Two-electron density-matrix bounds for the H₈²⁺ ring at 3 Å, (6e, 8o)

The 8 protons lie in order on a regular polygon with the side 3 Å. H is the Coulomb Hamiltonian of 6 electrons in the 8 natural orbitals of a ¹Ag CASSCF/6-31G solution. This finite model is defined by its integrals in double precision, and its lower bounds say nothing about the continuum.

Orbitals (D2h labels; main atomic weights):
1 (ag): σ
2 (b₁u): σ; H2/H4/H6/H8 1s 49%, H3/H7 1s 50%
3 (b₂u): σ; H1/H5 1s 49%, H2/H4/H6/H8 1s 50%
4 (ag): nonbonding; H1/H3/H5/H7 1s 99%
5 (b₃g): nonbonding; H2/H4/H6/H8 1s 99%
6 (ag): σ*
7 (b₁u): σ*; H2/H4/H6/H8 1s 49%, H3/H7 1s 50%
8 (b₂u): σ*; H1/H5 1s 49%, H2/H4/H6/H8 1s 50%

The determinant Φ with occupations |22200000⟩ lies at −2.5186 hartree. E is H's lowest singlet eigenvalue, in millihartree (mEh) from there, and −E will be called the correlation energy. How closely does each positivity condition bound E, and what does it forbid?

Energy bounds are rounded outwards (lower ones down, upper ones up). The gaps and percentages that follow come from the printed numbers, and are rounded down where marked ≥.

⟨H⟩ is linear in the one- and two-electron density matrices (the moments), so its minimum under conditions that every state obeys is a lower bound, here certified in interval arithmetic. The minimizing moments are called the optimum. With annihilators a, occupations n = a†a and their total N, ⟨B†B⟩ ≥ 0 for any linear combination B of monomials aa (D), a†a† (Q) or a†a (G). For aaa (T1) or a†aa (T2), the three-electron terms cancel in ⟨B†B + BB†⟩ ≥ 0. The moments are spin-invariant, and obey the sum rules ⟨X(N − 6)⟩ = ⟨XS_z⟩ = 0 for X = 1 or a†a. So the 6 electrons form 6 singlet and 9 triplet pairs, and the 10 holes 15 and 30. The 319 distinct moments fill blocks of these sizes.
operators | Ag | B₃g | B₁u | B₂u
D, Q, spin 0 | 13 | 7 | 8 | 8
D, Q, spin 1 | 5 | 7 | 8 | 8
G, spin 0 | 18 | 14 | 16 | 16
G, spin 1 | 18 | 14 | 16 | 16
T1, spin 1/2 | 43 | 41 | 42 | 42
T1, spin 3/2 | 11 | 17 | 14 | 14
T2, spin 1/2 | 132 | 124 | 128 | 128
T2, spin 3/2 | 54 | 58 | 56 | 56

H couples Φ by V = 73 mEh to a function with occupations |21101100⟩ that lies Δ = 204 above it, so those two alone reach about Δ/2 − √(V² + Δ²/4) = −23. Full CI (318 ¹Ag functions) gives a state Ψ with the leading weights |22200000⟩ 0.223, |21101100⟩ 0.062, |21111000⟩ 0.032, |22010100⟩ 0.031, |20210100⟩ 0.031, |11201001⟩ 0.029 and occupations 1.377, 1.218, 1.218, 0.558, 0.558, 0.388, 0.342, 0.342. With such a weight, Φ may lie well above the Hartree–Fock determinant, which would make relative gaps look smaller. Another singlet lies only about 3.8 mEh higher, so an optimum may resemble a mixture of states more than Ψ. Ψ proves E ≤ −442.0 and is numerically exact, so a lower bound's gap to that is its own slack. Among cheaper upper bounds, CISD (41 functions) gives −304, CISDT (124 functions) gives −337 and CISDTQ (244 functions) gives −437.3.

In the ladder, Pauli caps each spin orbital at one electron. An eigenvalue is the least value of a condition's mean square over B with coefficients of norm 1, and the last column has those below −10⁻⁵ of the next two conditions, at each optimum.
conditions | E ≥ | gap | gap over −E | seconds | eigenvalues
D | −1030 | 588 | 133% | 0.03 | Q −0.82, G −2.8
D+Pauli | −1030 | 588 | 133% | 0.03 | Q −0.79, G −2.7
DQ | −996 | 554 | 125% | 0.04 | G −1.8, T1 −0.48
DG | −488.1 | 46.1 | 10% | 0.06 | T1 −0.074
DQG | −488.1 | 46.1 | 10% | 0.07 | T1 −0.074, T2 −0.18
DQG+T1 | −481.9 | 39.9 | 9.0% | 0.2 | T2 −0.15
DQG+T2 | −472.3 | 30.3 | 6.9% | 0.8 | –
DQG+T1+T2 | −472.3 | 30.3 | 6.9% | 0.9 | –

D alone lets orbital 1 [σ] hold 2.04 electrons, and Pauli closes 0% of the D gap.

The D+Pauli optimum violates Q, for example on orbitals 1, 2 [σ]. Take B₁ = a†₁↑a†₂↓ and B₂ = a†₁↓a†₂↑.
rounded mean of | Ψ | D+Pauli
B₁†B₁ = (1−n₁↑)(1−n₂↓) = 1 − n₁↑ − n₂↓ + n₁↑n₂↓ | 0.170 | −0.206
B₂†B₂ = (1−n₁↓)(1−n₂↑) = 1 − n₁↓ − n₂↑ + n₁↓n₂↑ | 0.170 | −0.206
B₁†B₂ = a₂↓a₁↑a†₁↓a†₂↑ = a†₁↓a†₂↑a₂↓a₁↑ | −0.058 | 0.500
The last column's −0.206 for B₁ is already impossible, and the cross term makes it worse. For B = B₁ − B₂, ⟨B†B⟩ = −0.206 − 0.206 − 2×0.500 = −1.412, against 0.456 in Ψ. In all, Q closes 5.8% of the D+Pauli gap. Imposing this 2×2 block alone gives E ≥ −1019, or 32% of the gain from Q. All of Q on these 2 orbitals gives E ≥ −1019, or 32% of that gain.

The DQ optimum violates G, for example on orbitals 1, 2 [σ]. Take B₁ = a†₁↑a₂↑ and B₂ = a†₂↓a₁↓.
rounded mean of | Ψ | DQ
B₁†B₁ = (1−n₁↑)n₂↑ = n₂↑ − n₁↑n₂↑ | 0.199 | 0.000
B₂†B₂ = n₁↓(1−n₂↓) = n₁↓ − n₁↓n₂↓ | 0.279 | 0.000
B₁†B₂ = a†₂↑a₁↑a†₂↓a₁↓ = a†₂↑a†₂↓a₁↓a₁↑ | 0.031 | −1.000
In the last column B₁ has a mean square of about zero, which by Cauchy–Schwarz leaves no room for such a cross term. For B = B₁ + B₂, ⟨B†B⟩ = 0.000 + 0.000 − 2×1.000 = −2.000, against 0.540 in Ψ. In all, G closes 92% of the DQ gap. Imposing this 2×2 block alone gives E ≥ −994, or 0.4% of the gain from G. All of G on these 2 orbitals gives E ≥ −994, or 0.4% of that gain.

Q adds next to nothing to DG.

The DQG optimum violates T1, for example on orbitals 1 [σ] and 4, 5 [nonbonding]. Take B₁ = a₅↓a₅↑a₁↑ and B₂ = a₄↓a₄↑a₁↑ (braces are anticommutators).
rounded mean of | Ψ | DQG
{B₁†, B₁} = n₁↑n₅↑n₅↓ + (1−n₁↑)(1−n₅↑)(1−n₅↓) = 1 − n₁↑ − n₅↑ − n₅↓ + n₁↑n₅↑ + n₁↑n₅↓ + n₅↑n₅↓ | 0.217 | 0.102
{B₂†, B₂} = n₁↑n₄↑n₄↓ + (1−n₁↑)(1−n₄↑)(1−n₄↓) | 0.217 | 0.102
{B₁†, B₂} = [n₁↑ + (1−n₁↑)]a†₅↑a†₅↓a₄↓a₄↑ = a†₅↑a†₅↓a₄↓a₄↑ | 0.051 | 0.136
In the last column the cross term's size exceeds the Cauchy–Schwarz limit √(0.102×0.102) = 0.102. For B = B₁ − B₂, ⟨B†B + BB†⟩ = 0.102 + 0.102 − 2×0.136 = −0.068, against 0.332 in Ψ. In all, T1 closes 13% of the DQG gap. Imposing this 2×2 block alone gains next to nothing. All of T1 on these 3 orbitals gains next to nothing.

The DQG optimum violates T2, for example on orbitals 1, 2, 3 [σ]. Take B₁ = a†₂↓a₃↑a₁↑, B₂ = a†₃↓a₂↑a₁↑ and B₃ = a†₁↓a₃↑a₂↑.
rounded mean of | Ψ | DQG
{B₁†, B₁} = n₁↑(1−n₂↓)n₃↑ + (1−n₁↑)n₂↓(1−n₃↑) = n₂↓ − n₁↑n₂↓ + n₁↑n₃↑ − n₂↓n₃↑ | 0.150 | 0.118
{B₂†, B₂} = n₁↑n₂↑(1−n₃↓) + (1−n₁↑)(1−n₂↑)n₃↓ | 0.150 | 0.118
{B₃†, B₃} = (1−n₁↓)n₂↑n₃↑ + n₁↓(1−n₂↑)(1−n₃↑) | 0.113 | 0.017
{B₁†, B₂} = −[n₁↑ + (1−n₁↑)]a†₃↑a†₃↓a₂↓a₂↑ = −a†₃↑a†₃↓a₂↓a₂↑ | −0.014 | 0.043
{B₁†, B₃} = −[n₃↑ + (1−n₃↑)]a†₁↑a†₁↓a₂↓a₂↑ = −a†₁↑a†₁↓a₂↓a₂↑ | −0.031 | −0.060
{B₂†, B₃} = [n₂↑ + (1−n₂↑)]a†₁↑a†₁↓a₃↓a₃↑ = a†₁↑a†₁↓a₃↓a₃↑ | 0.031 | 0.060
For B = B₁ − B₂ + 2B₃, the last column gives ⟨B†B + BB†⟩ = 0.118 + 0.118 + 4×0.017 − 2×0.043 − 4×0.060 − 4×0.060 = −0.262, against 0.532 in Ψ. In all, T2 closes 34% of the DQG gap. Imposing this 3×3 block alone gains next to nothing. All of T2 on these 3 orbitals gains next to nothing.

The DQG+T1 optimum violates T2, for example on orbitals 2, 3 [σ], 4, 5 [nonbonding] and 6, 7, 8 [σ*]. Take B₁ = a†₄↓a₆↑a₅↑, B₂ = a†₅↓a₆↑a₄↑, B₃ = a†₇↓a₆↑a₃↑ and B₄ = a†₈↓a₆↑a₂↑.
rounded mean of | Ψ | DQG+T1
{B₁†, B₁} = (1−n₄↓)n₅↑n₆↑ + n₄↓(1−n₅↑)(1−n₆↑) = n₄↓ − n₄↓n₅↑ − n₄↓n₆↑ + n₅↑n₆↑ | 0.1369 | 0.2142
{B₂†, B₂} = n₄↑(1−n₅↓)n₆↑ + (1−n₄↑)n₅↓(1−n₆↑) | 0.1369 | 0.2142
{B₃†, B₃} = n₃↑n₆↑(1−n₇↓) + (1−n₃↑)(1−n₆↑)n₇↓ | 0.1076 | 0.0607
{B₄†, B₄} = n₂↑n₆↑(1−n₈↓) + (1−n₂↑)(1−n₆↑)n₈↓ | 0.1076 | 0.0607
{B₁†, B₂} = −[n₆↑ + (1−n₆↑)]a†₅↑a†₅↓a₄↓a₄↑ = −a†₅↑a†₅↓a₄↓a₄↑ | −0.0508 | −0.1263
{B₁†, B₃} = −[n₆↑ + (1−n₆↑)]a†₅↑a†₇↓a₄↓a₃↑ = −a†₅↑a†₇↓a₄↓a₃↑ | 0.0084 | 0.0327
{B₁†, B₄} = −[n₆↑ + (1−n₆↑)]a†₅↑a†₈↓a₄↓a₂↑ = −a†₅↑a†₈↓a₄↓a₂↑ | −0.0084 | −0.0327
{B₂†, B₃} = −[n₆↑ + (1−n₆↑)]a†₄↑a†₇↓a₅↓a₃↑ = −a†₄↑a†₇↓a₅↓a₃↑ | 0.0084 | 0.0327
{B₂†, B₄} = −[n₆↑ + (1−n₆↑)]a†₄↑a†₈↓a₅↓a₂↑ = −a†₄↑a†₈↓a₅↓a₂↑ | −0.0084 | −0.0327
{B₃†, B₄} = −[n₆↑ + (1−n₆↑)]a†₃↑a†₈↓a₇↓a₂↑ = −a†₃↑a†₈↓a₇↓a₂↑ | 0.0206 | 0.0229
For B = B₁ + B₂ − 2B₃ + 2B₄, the last column gives ⟨B†B + BB†⟩ = 0.2142 + 0.2142 + 4×0.0607 + 4×0.0607 − 2×0.1263 − 4×0.0327 − 4×0.0327 − 4×0.0327 − 4×0.0327 − 8×0.0229 = −0.0450, against 0.7338 in Ψ. In all, T2 closes 24% of the DQG+T1 gap. Imposing this 4×4 block alone gains next to nothing. All of T2 on these 7 orbitals gives E ≥ −481.6, or 3.1% of the gain from T2.

The optima's moments, here and above, are uncertified. In this selection, n with no arrow counts both spins, and S is an orbital's spin.
rounded mean of | Ψ | DQG+T1+T2 | DQG+T1 | DQG | DQ
n₁ | 1.377 | 1.072 | 1.145 | 1.324 | 1.000
n₂, n₃ | 1.218 | 0.976 | 1.022 | 1.153 | 1.000
n₄, n₅ | 0.558 | 0.727 | 0.712 | 0.686 | 0.832
n₆ | 0.388 | 0.456 | 0.412 | 0.274 | 0.336
n₇, n₈ | 0.342 | 0.533 | 0.487 | 0.362 | 0.500
a†₇↑a†₇↓a₁↓a₁↑ | −0.155 | −0.082 | −0.070 | −0.109 | −0.707
a†₄↑a†₄↓a₂↓a₂↑ | −0.136 | −0.044 | −0.073 | −0.140 | −0.912
a†₆↑a†₆↓a₂↓a₂↑ | −0.085 | −0.058 | 0.002 | 0.029 | −0.580
S₁·S₂ | −0.087 | −0.072 | −0.120 | −0.109 | 0.375
S₄·S₆ | −0.079 | −0.032 | −0.016 | −0.046 | 0.000

So −472.3 ≤ E ≤ −442.0. CISD provably holds at least 304/488.1 ≥ 62.2% of the correlation energy by DQG, and 304/472.3 ≥ 64.3% by DQG+T1+T2.